The anatomy of a DQG certificate for singlet BH₂⁻, (6e, 6o)

The model geometry, chosen for the singlet, is C2v, with these bond lengths in Å: each B–H 1.28. Angle: H1–B–H2 97°. H is the Coulomb Hamiltonian of 6 electrons in the 6 natural orbitals of a ¹A₁ CASSCF/def2-SVP solution, with 1 inner orbital (1 a₁) kept full. This finite model is defined by its integrals in double precision, and its lower bounds say nothing about the continuum.

Orbitals (C2v labels; main atomic weights):
1 (a₁): σ(B–H); H 1s 56%, B 2s 24%
2 (b₂): σ(B–H); H 1s 57%, B 2p 43%
3 (a₁): on B; B 2p 48%, B 2s 47%
4 (b₁): B 2pπ
5 (b₂): σ*(B–H); B 2p 54%, H 1s 42%
6 (a₁): σ*(B–H); H 1s 43%, B 2p 27%

The determinant Φ with occupations |222000⟩ lies at −25.6746 hartree. E is H's lowest singlet eigenvalue, in millihartree (mEh) from there, and −E will be called the correlation energy. Which spin and symmetry blocks of the D, Q and G conditions carry the lower bound, and which squares hold its slack?

Energy bounds are rounded outwards (lower ones down, upper ones up). The gaps and percentages that follow come from the printed numbers, except the channels' shares in Φ and Ψ, which are rounded to add up to 100%.

⟨H⟩ is linear in the one- and two-electron density matrices (the moments), so its minimum under conditions that every state obeys is a lower bound, here certified in interval arithmetic. The minimizing moments are called the optimum. With annihilators a, occupations n = a†a and their total N, ⟨B†B⟩ ≥ 0 for any linear combination B of monomials aa (D), a†a† (Q) or a†a (G). For aaa (T1) or a†aa (T2), the three-electron terms cancel in ⟨B†B + BB†⟩ ≥ 0. T2′ is ⟨B†B + CC†⟩ ≥ 0, where C is of type a†aa and B adds single annihilators to it. The moments are spin-invariant, and obey the sum rules ⟨X(N − 6)⟩ = ⟨XS_z⟩ = 0 for X = 1 or a†a. So the 6 electrons form 6 singlet and 9 triplet pairs, as do the 6 holes. The singlet operators are P(p,q) = (a_p↑a_q↓ + a_q↑a_p↓)/√2, P(p,p) = a_p↑a_p↓ and C(p,q) = (a†_p↑a_q↑ + a†_p↓a_q↓)/√2, and the triplets are represented by R(p,q) = a_p↑a_q↑ and M(p,q) = a†_p↑a_q↓. Each condition thus splits into a singlet and a triplet channel, which are matrices with a row for each operator.

Full CI (56 ¹A₁ functions) gives a state Ψ with the leading weights |222000⟩ 0.931, |220200⟩ 0.047, |112011⟩ 0.0076, |202020⟩ 0.0045, |022002⟩ 0.0032, |202002⟩ 0.0019 and occupations 1.982, 1.977, 1.901, 0.097, 0.022, 0.020. Ψ proves E ≤ −46.9923 and is numerically exact, so a lower bound's gap to that is its own slack. DQG gives E ≥ −51.81 in 0.2 s, a gap of 4.8177 mEh, or 10% of the correlation energy.

The multipliers found write H − L = Σ w B†B, with L the bound and w ≥ 0 in mEh, up to the sum rules and the spin average. So in Φ the squares add up to −L = 51.81 mEh. These are the largest, with the leading terms of each normalized B (all such details are uncertified).
block | terms of B that annihilate Φ | its other terms | w | ⟨B†B⟩ in Φ | product
Q singlet A₁ | 0.75 P†(3,3) + 0.41 P†(1,3) + 0.36 P†(1,1) + … | 0.20 P†(4,4) + 0.07 P†(5,5) + … | 386 | 0.044 | 17.0
G singlet A₁ | 0.67 C(1,6) − 0.65 C(2,5) + 0.17 C(4,4) + … | 0.17 C(3,3) − 0.09 C(5,2) − 0.09 C(2,2) + 0.09 C(6,1) − 0.09 C(1,1) + … | 675 | 0.015 | 10.1
D singlet A₁ | 0.77 P(5,5) + 0.63 P(6,6) + … | 0.09 P(2,2) + 0.06 P(1,1) + 0.06 P(3,3) | 408 | 0.015 | 6.12
D singlet B₂ | 0.99 P(5,6) + … | −0.10 P(1,2) + 0.03 P(2,3) | 312 | 0.010 | 3.12
That is 70% of the sum.

In Ψ they add up to the gap, and the bound would be exact if every B annihilated Ψ. These are the largest there.
block | terms of B that annihilate Φ | its other terms | w | ⟨B†B⟩ in Ψ | product
G singlet B₂ | 0.56 C(5,6) − 0.51 C(2,1) − 0.45 C(6,5) + … | none above 0.01 | 131 | 0.0045 | 0.590
G singlet A₁ | 0.44 C(4,4) − 0.40 C(6,6) − 0.40 C(1,6) + … | 0.51 C(3,3) − 0.29 C(1,1) − 0.21 C(2,2) + … | 262 | 0.0022 | 0.576
G triplet A₁ | 0.64 M(3,3) + 0.44 M(1,3) − 0.43 M(5,5) + … | −0.02 M(5,2) + 0.02 M(6,1) | 448 | 0.0010 | 0.448
Q singlet A₁ | 0.75 P†(3,3) + 0.41 P†(1,3) + 0.36 P†(1,1) + … | 0.20 P†(4,4) + 0.07 P†(5,5) + … | 386 | 0.00099 | 0.382
That is 41% of the sum.

Each channel's share of those two sums, over all its squares before rounding, and the bound without it:
channel | rows | in Φ | in Ψ | E ≥ without it | factor on the gap
D singlet | 21 | 22% | 13% | −54.39 | ×1.54
D triplet | 15 | < 1% | 2% | −51.85 | ×1.01
Q singlet | 21 | 41% | 15% | −56.39 | ×1.95
Q triplet | 15 | < 1% | 1% | −51.81 | ×1.00
G singlet | 36 | 29% | 44% | −70.5 | ×4.88
G triplet | 36 | 8% | 25% | −57.24 | ×2.13

Without the G singlet, the optimum violates G, for example on orbitals 1, 2 [σ(B–H)] and 5, 6 [σ*(B–H)]. Take B₁ = a†₆↑a₁↑, B₂ = a†₆↓a₁↓ and B₃ = a†₂↑a₅↑.
rounded mean of | Ψ | optimum
B₁†B₁ = n₁↑(1−n₆↑) = n₁↑ − n₁↑n₆↑ | 0.987 | 0.980
B₂†B₂ = n₁↓(1−n₆↓) = n₁↓ − n₁↓n₆↓ | 0.987 | 0.980
B₃†B₃ = (1−n₂↑)n₅↑ = n₅↑ − n₂↑n₅↑ | 0.007 | 0.017
B₁†B₂ = a†₁↑a₆↑a†₆↓a₁↓ = −a†₁↑a†₆↓a₆↑a₁↓ | 0.001 | 0.000
B₁†B₃ = a†₁↑a₆↑a†₂↑a₅↑ = −a†₁↑a†₂↑a₆↑a₅↑ | 0.007 | 0.134
B₂†B₃ = a†₁↓a₆↓a†₂↑a₅↑ = −a†₁↓a†₂↑a₆↓a₅↑ | 0.048 | 0.132
For B = B₁ + B₂ − 6B₃, the last column gives ⟨B†B⟩ = 0.980 + 0.980 + 36×0.017 + 2×0.000 − 12×0.134 − 12×0.132 = −0.620, against 1.568 in Ψ.

Without the G triplet, the optimum violates G, for example on orbital 4 [B 2pπ]. For B = a†₄↑a₄↓, B†B = (1−n₄↑)n₄↓ = n₄↓ − n₄↑n₄↓ has the rounded mean 0.000 in Ψ, but −0.011 in that optimum.

Without the Q singlet, the optimum violates Q, for example on orbitals 2 [σ(B–H)], 3 [on B] and 4 [B 2pπ]. Take B₁ = a†₄↑a†₄↓, B₂ = a†₃↑a†₃↓ and B₃ = a†₂↑a†₂↓.
rounded mean of | Ψ | optimum
B₁†B₁ = (1−n₄↑)(1−n₄↓) = 1 − n₄↑ − n₄↓ + n₄↑n₄↓ | 0.951 | 0.937
B₂†B₂ = (1−n₃↑)(1−n₃↓) = 1 − n₃↑ − n₃↓ + n₃↑n₃↓ | 0.049 | 0.055
B₃†B₃ = (1−n₂↑)(1−n₂↓) = 1 − n₂↑ − n₂↓ + n₂↑n₂↓ | 0.007 | 0.007
B₁†B₂ = a₄↓a₄↑a†₃↑a†₃↓ = a†₃↑a†₃↓a₄↓a₄↑ | −0.214 | −0.224
B₁†B₃ = a₄↓a₄↑a†₂↑a†₂↓ = a†₂↑a†₂↓a₄↓a₄↑ | −0.005 | −0.049
B₂†B₃ = a₃↓a₃↑a†₂↑a†₂↓ = a†₂↑a†₂↓a₃↓a₃↑ | 0.003 | −0.009
For B = B₁ + 3B₂ + 3B₃, the last column gives ⟨B†B⟩ = 0.937 + 9×0.055 + 9×0.007 − 6×0.224 − 6×0.049 − 18×0.009 = −0.305, against 0.195 in Ψ.

Without the D singlet, the optimum violates D, for example on orbitals 3 [on B], 4 [B 2pπ] and 5 [σ*(B–H)]. Take B₁ = a₃↓a₃↑, B₂ = a₄↓a₄↑ and B₃ = a₅↓a₅↑.
rounded mean of | Ψ | optimum
B₁†B₁ = n₃↑n₃↓ | 0.950 | 0.935
B₂†B₂ = n₄↑n₄↓ | 0.049 | 0.063
B₃†B₃ = n₅↑n₅↓ | 0.007 | 0.006
B₁†B₂ = a†₃↑a†₃↓a₄↓a₄↑ | −0.214 | −0.216
B₁†B₃ = a†₃↑a†₃↓a₅↓a₅↑ | −0.029 | −0.101
B₂†B₃ = a†₄↑a†₄↓a₅↓a₅↑ | 0.007 | −0.006
For B = B₁ + 2B₂ + 3B₃, the last column gives ⟨B†B⟩ = 0.935 + 4×0.063 + 9×0.006 − 4×0.216 − 6×0.101 − 12×0.006 = −0.301, against 0.263 in Ψ.

Dropping a single symmetry block of G gives these lower bounds, and factors on the gap.
symmetry | rows | singlet | triplet
A₁ | 14 | −69.5 (×4.67) | −56.41 (×1.95)
A₂ | 4 | −51.81 (×1.00) | −51.81 (×1.00)
B₁ | 6 | −51.88 (×1.01) | −51.81 (×1.00)
B₂ | 12 | −54.70 (×1.60) | −52.53 (×1.15)

Adding three-index channels to DQG, one at a time:
added | rows | E ≥ | gap closed | seconds
T1 doublet | 70 | −47.985 | 79% | 0.2
T1 quartet | 20 | −51.23 | 12% | 0.2
T2′ doublet | 222 | −47.0166 | 99.5% | 0.5
T2′ quartet | 90 | −47.754 | 84% | 0.2
all four | 402 | −47.0160 | 99.5% | 0.8